Mean-field theory and entanglement in a compass model in a field on a tetrahedron

Each site has a spin ½ with Pauli matrices X, Y, Z, and a string is a product of these. Is the lowest energy of a product of single-site states also a lower bound on the lowest eigenvalue E₀?
  H = −4X₁X₂ − 4Z₁Z₃ − 4Y₁Y₄ − 4Y₂Y₃ − 4Z₂Z₄ − 4X₃X₄ − Z₁ − Z₂ − Z₃ − Z₄

Bounds are rounded outwards (lower ones down, upper ones up). Percentages come from the rounded numbers as printed.

Such a product, with Bloch vectors (xᵢ, yᵢ, zᵢ), has the energy E = −4x₁x₂ − 4z₁z₃ − 4y₁y₄ − 4y₂y₃ − 4z₂z₄ − 4x₃x₄ − z₁ − z₂ − z₃ − z₄. Each vector has length at most 1, so with one Lagrange multiplier for each site,
  L = 5(x₁² + y₁² + z₁²) + 5(x₂² + y₂² + z₂²) + 5(x₃² + y₃² + z₃²) + 5(x₄² + y₄² + z₄²) ≤ 20,
and completing the squares gives
  2E + L + 4 = (1/5)(5x₁ − 4x₂)² + (9/5)x₂² + (1/5)(5x₃ − 4x₄)² + (9/5)x₄² + (1/5)(5y₁ − 4y₄)² + (9/5)y₄² + (1/5)(5y₂ − 4y₃)² + (9/5)y₃² + (1/5)(5z₁ − 4z₃ − 1)² + (9/5)(z₃ − 1)² + (1/5)(5z₂ − 4z₄ − 1)² + (9/5)(z₄ − 1)².
So every product of single-site states, and every mixture of them, has E ≥ −(20 + 4)/2 = −12.

Now allow entanglement, and start from the state with Z₁ = Z₂ = Z₃ = Z₄ = 1. With c = cos θ and s = sin θ, U = exp(iθG/2) has U†PU = cP + i·sPG if P anticommutes with G. Apply U in turn for
  G = X₁Y₄, c₁ = 12/13, s₁ = 5/13
  G = X₂Y₃, c₂ = 12/13, s₂ = 5/13
  G = Y₁X₂Z₃, c₃ = 12/13, s₃ = −5/13
  G = X₃Y₄, c₄ = 12/13, s₄ = −5/13
Only products of the fixed strings have nonzero means in the starting state, so ⟨X₁X₂⟩ = −c₁c₂s₃ = 720/2197, ⟨Z₁Z₃⟩ = ⟨Z₂Z₄⟩ = c₁c₂c₃c₄ = 20736/28561, ⟨Y₁Y₄⟩ = s₁ = 5/13, ⟨Y₂Y₃⟩ = s₂c₄ + s₁c₂s₃s₄ = 11640/28561, ⟨X₃X₄⟩ = −c₁s₄ = 60/169, ⟨Z₁⟩ = c₁c₃ = 144/169, ⟨Z₂⟩ = c₂c₃ = 144/169, ⟨Z₃⟩ = c₂c₄ − s₁s₂s₃s₄ = 23711/28561, ⟨Z₄⟩ = c₁c₄ = 144/169. This gives ⟨H⟩ = −4·(720/2197) − 4·(20736/28561) − 4·(5/13) − 4·(11640/28561) − 4·(20736/28561) − 4·(60/169) − 144/169 − 144/169 − 23711/28561 − 144/169 ≤ −15.0942. That is 26% deeper than the bound on products. So mean-field theory gives no lower bound, and every ground state is entangled.

On any set of mutually anticommuting strings P, Σ⟨P⟩² ≤ 1, because the operator Σ⟨P⟩P has the mean Σ⟨P⟩² and squares to that same number. These inequalities can be added with weights. The weighted sets
  1 × {X₁X₂, Y₂Y₃, Z₂}
  4 × {Z₁Z₃, Y₂Y₃, X₃X₄}
  1 × {Y₂Y₃, X₃X₄, Z₃}
  1 × {X₁X₂, Y₁Y₄, Z₁}
  4 × {X₁X₂, Y₁Y₄, Z₂Z₄}
  1 × {Y₁Y₄, X₃X₄, Z₄}
add up to 6⟨X₁X₂⟩² + 4⟨Z₁Z₃⟩² + 6⟨Y₁Y₄⟩² + 6⟨Y₂Y₃⟩² + 4⟨Z₂Z₄⟩² + 6⟨X₃X₄⟩² + ⟨Z₁⟩² + ⟨Z₂⟩² + ⟨Z₃⟩² + ⟨Z₄⟩² ≤ 12. By Cauchy–Schwarz, with each squared coupling divided by its coefficient in that sum,
  ⟨H⟩² ≤ 12·(16/6 + 16/4 + 16/6 + 16/6 + 16/4 + 16/6 + 1 + 1 + 1 + 1) = 272,
so all states have ⟨H⟩ ≥ −4√17 ≥ −16.4925.

Hence −16.4925 ≤ E₀ ≤ −15.0942, a gap of 9.3% of the trial energy's depth below the spectrum's mean (at 0). Numerically (uncertified) E₀ ≈ −15.5529, so the lower bound has 67% of the slack.